The ground-state spin of Ni₈Cr₈ as a ring of 4 linked cubanes

Sites 1, 4, 5, 8, 9, 12, 13, 16 are Ni²⁺ (s = 1); sites 2, 3, 6, 7, 10, 11, 14, 15 are Cr³⁺ (s = 3/2). H = Σ J Sᵢ·Sⱼ over 28 bonds (model values, cm⁻¹):
J = 20 on 1–2, 1–3, 2–4, 3–4, 5–6, 5–7, 6–8, 7–8, 9–10, 9–11, 10–12, 11–12, 13–14, 13–15, 14–16, 15–16
J = 16 on 2–3, 6–7, 10–11, 14–15
J = 10 on 1–4, 5–8, 9–12, 13–16
J = 4 on 1–16, 4–5, 8–9, 12–13
Without diagonalizing, which total spin from 0 to 20 has the least energy E(S)? M is the total Sᶻ.

Bounds are rounded outwards (lower ones down, upper ones up) unless marked “about”. Differences and the percentage come from the printed bounds.

Lieb–Mattis fails on the loop 1–2–3–1, with its 3 antiferromagnetic bonds. A best collinear state turns 2, 3, 5, 8, 10, 11, 13, 16 down and frustrates 1–4, 2–3, 5–8, 6–7, 9–12, 10–11, 13–16, 14–15, for an energy −680 + 2×184 = −312 and |M| = 0. A matrix-product state certifies E(0) ≤ −489.86. Any sector with a lower bound above that is out.

Split H − 16M into solvable pieces and their symmetry images, whose minima add up to a lower bound. S(A) sums the spins on the sites A, and a ⊗ b → c gives the sizes of two spins and of their sum. M′ is a piece's own M:
  −6 S₁·S₄ is least at 1 ⊗ 1 → 2: 6×(−1) = −6; likewise S₅·S₈, S₉·S₁₂ and S₁₃·S₁₆
  2 S₁·S(2,3,16) is least at 1 ⊗ 4 → 3: 2×(−5) = −10 [8 images]
  8 S(1,2,3,4)² − 16M′ is least at spin 0: 8×0 − 16×0 = 0; likewise S(5,6,7,8)², S(9,10,11,12)² and S(13,14,15,16)²
  2 S(1,4)·S(2,3) is least at 2 ⊗ 3 → 1: 2×(−8) = −16; likewise S(5,8)·S(6,7), S(9,12)·S(10,11) and S(13,16)·S(14,15)
Bonds in several pieces get their full J: 16 + 2×2 = 20 on 1–2; 16 − 6 = 10 on 1–4; 2×2 = 4 on 1–16 (and bonds equivalent by symmetry). The pieces' fields total 16 on every site. Subtract the squares' s(s+1) terms, 368. The sum is −4×6 − 8×10 − 4×16 − 368 = −536, so at M = S, E(S) ≥ −536 + 16S. That reaches −489.86 at S ≈ 2.88, and excludes S ≥ 3.

A moment bound minimizes ⟨H⟩ requiring only ⟨O†O⟩ ≥ 0 for spin polynomials O of a given degree (at degree 3, scalars and vectors on connected sites), and that S² acts as S(S+1) in the moments used. Optimality adds two facts about a sector's lowest state: ⟨[H, Sᵢ·Sⱼ×Sₖ]⟩ = 0, and ⟨[O, [H, O]]⟩ ≥ 0 for O = Σ c Sᵢ·Sⱼ. Certified bounds on E(S) (costs are for S = 0), with a dash where one wasn't run:
S | multiplets | degree 1 (13 moments, <0.1 s) ≥ | degree 2 (399, 0.5 s) ≥ | + optimality (399, 0.6 s) ≥ | + degree 3 (1122, 3 s) ≥ | trial ≤
0 | 1,325,356 | −592.01 | −490.90 | −490.85 | −490.16 | −489.86
1 | 3,744,444 | −588.81 | −488.08 | −487.98 | −487.10 | −481.88
2 | 5,532,972 | −582.41 | −481.19 | – | – | –
3 | 6,461,063 | −572.81 | −469.97 | – | – | –
The spins not listed are already excluded.

Degree 1 removes none; degree 2 removes S = 1 and 2. E(0) is enclosed to 0.3 cm⁻¹ (0.061% of 489.86). So the ground state has S = 0, as the collinear state suggests. The lowest level of another spin lies between −487.1 + 489.86 = 2.76 and −481.88 + 490.16 = 8.28 cm⁻¹ higher. In H − hM, no higher spin crosses before h = 2.76 cm⁻¹, about 3.0 T at g = 2 (0.9337 cm⁻¹ per tesla).

Uncertified, symmetrized ⟨Sᵢ·Sⱼ⟩ at S = 0 in the last relaxation (trial state in brackets), for one bond of each symmetry class: −1.53 (−1.49) on 1–2, 0.99 (0.99) on 1–4, −0.28 (−0.24) on 1–16, −0.56 (−0.75) on 2–3.